A one-dimensional cluster A₂B with contact forces

The real line holds two bosons A of mass 1 and a fixed centre B. H = Σpᵢ²/2mᵢ + Σgᵢⱼδ(xᵢ − xⱼ) over three pairs (ħ = 1), where g(AA) = −3 and g(AB) = −2. Is A₂B stable, and where is the bottom E of its spectrum?

Decimal bounds, including those on the margin of stability, are rounded outwards (lower ones down, upper ones up). Percentages come from the printed bounds.

A pair of reduced mass μ has the cusp exp(−κ|x|), with κ = −μg: κ(AA) = 3 × 1/2 = 3/2 and κ(AB) = 2 × 1 = 2. So A₂ is bound at −½ × 3/2 × 3 = −9/4 and AB is bound at −½ × 2 × 2 = −2.

Share each particle's kinetic energy equally among its attractive pairs (two for A), which then have reduced masses μ(AA) = 1 and μ(AB) = 2. That gives E ≥ −Σμg²/2 = −25/2 = −12.5000.

Barta: E is at least the least Hψ/ψ of any positive ψ. The product ψ of the three cusps cancels every δ, and decays in each gap at the rate a = Σκ of the pairs spanning it. With vᵢ = −∂ᵢ ln ψ/mᵢ, the two orderings up to reflection have
ordering | a | v | Hψ/ψ = −Σ½mv² | probability
AAB | 7/2, 4 | −7/2, −1/2, 0 | −49/8 − 1/8 = −25/4 | 7/11
ABA | 7/2, 7/2 | −7/2, 0, 7/2 | −49/8 − 49/8 = −49/4 | 4/11
The least value, in ABA, proves E ≥ −49/4 = −12.2500. The probabilities go as 1/Πa, halved for ABA with no separate mirror image, and averaging gives E ≤ −371/44 ≤ −8.4318.

The v need not be a gradient. Squaring ∂ᵢ + mᵢvᵢ proves E ≥ −max Σ½mv² whenever the separation speeds of two neighbours, before and after their exchange, add up to at least −2g: 6 for AA and 4 for AB. The centre B keeps v = 0. The optimum rounds to this, with v reversed and negated in mirror images.
ordering | v | Σ½mv²
AAB | −4.05, −1.05, 0 | 8.7525
ABA | −2.95, 0, 2.95 | 8.7025
In AAB, for instance, AA has 2 × 3 = 6 and AB has 1.05 + 2.95 = 4 with ABA. Hence E ≥ −8.7525.

For an upper bound, let the rate in a gap depend freely on the two groups that it separates: a = 3.4 for A–AB and 4.5 for B–A₂.
ordering | probability | v | Σ½mv² | contacts Σga
AAB | 0.6018 | −3.4, −1.1, 0 | 6.385 | −10.2 − 9 = −19.2
ABA | 0.3982 | −3.4, 0, 3.4 | 11.56 | −6.8 − 6.8 = −13.6
The unrounded entries give E ≤ −8.5240, and sums of 3, 8 and 24 such functions, with identical particles told apart and then symmetrized, give −8.5729, −8.6156 and −8.6226 (0.62 s).

Against E ≤ −8.6226, relative gaps are 45% for shared kinetic energy, 42% for Barta and 1.2% for the unrounded v, whose bound is −8.7294 (6 ms). Uncertified, the optimum's multipliers (and the trial state) give probability 0.537 (0.574) to AAB and 0.463 (0.426) to ABA, while ⟨δ⟩ is 2.17 (2.13) for AA and 2.73 (2.72) for AB.

Thresholds are −9/4 for B + A₂ and −2 for A + AB. So A₂B is stable, by at least 6.3726 and at most 6.4794, against B + A₂.